Free energy of the spin-½ transverse-field Ising ferromagnet on the maple-leaf lattice at T = 3

The infinite maple-leaf lattice has sites A to F in each cell (x,y). The bonds are A–B, A–C, A–D, A–E(0,−1), A–F(0,−1), B–C, B–D(−1,0), B–E(−1,0), B–F(0,−1), C–D, C–E(−1,0), C–F, D–E, D–F, E–F and their translates, where a bare letter means cell 0. Each site has Pauli matrices X, Y, Z, and H is the sum of −XᵢXⱼ over bonds and −Zᵢ over sites. Bound f = −T ln tr e^(−H/T) per site.

Bounds are rounded outwards (lower ones down, upper ones up). Gaps and their scale Δ come from the printed numbers, and Δ is rounded up.

Cover the lattice with copies of a tile of N sites. The product of their Gibbs states gives Nf ≤ −T ln tr e^(−H_tile/T) + ⟨cut bonds⟩ (Gibbs–Bogoliubov). For a lower bound, put bonds related by H's symmetries in one class, and divide each coupling in the tile by the share of its class that the tiles keep. H is then the mean of that tiling's symmetric images, and as f is concave in H, Nf is at least the scaled tile's free energy.

The tile 1 = E(−1,0), 2 = A, 3 = B, 4 = C, 5 = D, 6 = F has the trace e^(3.37) + e^(3.36) + e^(2.10) + e^(2.08) + e^(1.96) + … ≈ 162.97, and the cut bonds average zero, so f ≤ −2.5467. Scaling 1–3, 2–3, 2–4, 3–4, 4–5, 5–6 by 3/2 and 1–4, 2–5, 4–6 by 2 makes the trace e^(5.22) + e^(5.22) + e^(2.91) + e^(2.90) + e^(2.85) + … ≈ 547.07, so f ≥ −3.1523.

Now order the sites by y, then x, then letter. Give each a shield, a few earlier sites, and let h be its bonds to earlier sites plus its field. By strong subadditivity, f is at least the mean over sites of ⟨h⟩ − T[S(site and shield) − S(shield)]. Each term alone is at least −T ln λmax(R), where R is e^(−h/T) traced over the site.
A has the earlier neighbours F(0,−1), E(0,−1), and R has eigenvalues 2.112 (×2), 2.582 (×2). Its shield then grows by E(−1,0), D(−1,0).
B has the earlier neighbours A, E(−1,0), D(−1,0), F(0,−1), and R has eigenvalues 2.112 (×6), 2.582 (×8), 4.206 (×2).
C has the earlier neighbours B, A, E(−1,0), and R has eigenvalues 2.226 (×6), 3.218 (×2). Its shield then grows by F(1,−1).
D has the earlier neighbours C, A, and R has eigenvalues 2.112 (×2), 2.582 (×2). Its shield then grows by F(1,−1), E(1,−1).
E has the earlier neighbour D, and R = 2.226. Its shield then grows by F(1,−1), C, E(1,−1).
F has the earlier neighbours E, D, C, and R has eigenvalues 2.226 (×6), 3.218 (×2). Its shield then grows by F(−1,0).
So −(1/2) ln(2.582 × 4.206 × 3.218 × 2.582 × 2.226 × 3.218) gives f ≥ −3.24. The Markov entropy decomposition instead minimizes that mean over density matrices that agree wherever their images under H's symmetries overlap, with shields grown to k sites. Its gap to the best tiling's f ≤ −2.5467 is given relative to Δ = 0.789, the most that the best lower bound lets f lie below −T ln 2.
k | unknown averages | f ≥ | gap/Δ | time
1 | 282 | −2.9677 | 53% | 0.7 s
2 | 282 | −2.9655 | 53% | 0.6 s
3 | 396 | −2.8952 | 44% | 0.7 s
4 | 1212 | −2.8679 | 41% | 5 s

These are some uncertified averages in the density matrices that attain those bounds.
average | k = 1 | k = 2 | k = 4
⟨XX⟩ on A, B | 0.631 | 0.631 | 0.636
⟨XX⟩ on A, D | 0.629 | 0.628 | 0.600
⟨XX⟩ on A, F(0,−1) | 0.631 | 0.628 | 0.626
⟨Z⟩ on A | 0.220 | 0.216 | 0.223
⟨XX⟩ on A, E(−1,0) | 0.951 | 0.951 | 0.538
⟨XX⟩ on A, D(−1,0) | 0.632 | 0.637 | 0.541
⟨XX⟩ on E(−1,0), F(0,−1) | 0.630 | 0.621 | 0.519
⟨XX⟩ on D(−1,0), F(0,−1) | 0.951 | 0.948 | 0.598

With translations as the only lattice symmetry, k = 1 gives −3.0144. For comparison, the high-temperature series −T ln 2 − (7/4)T⁻¹ − (4/3)T⁻² − (3/8)T⁻³ is no bound. It is set beside the bounds on f here.
T | k = 1 ≥ | tiles ≤ | series
12 | −8.516 | −8.426 | −8.473
6 | −4.579 | −4.383 | −4.489
3 | −2.968 | −2.546 | −2.825
3/2 | −2.621 | −1.913 | −2.910
3/4 | −2.604 | −1.771 | −6.112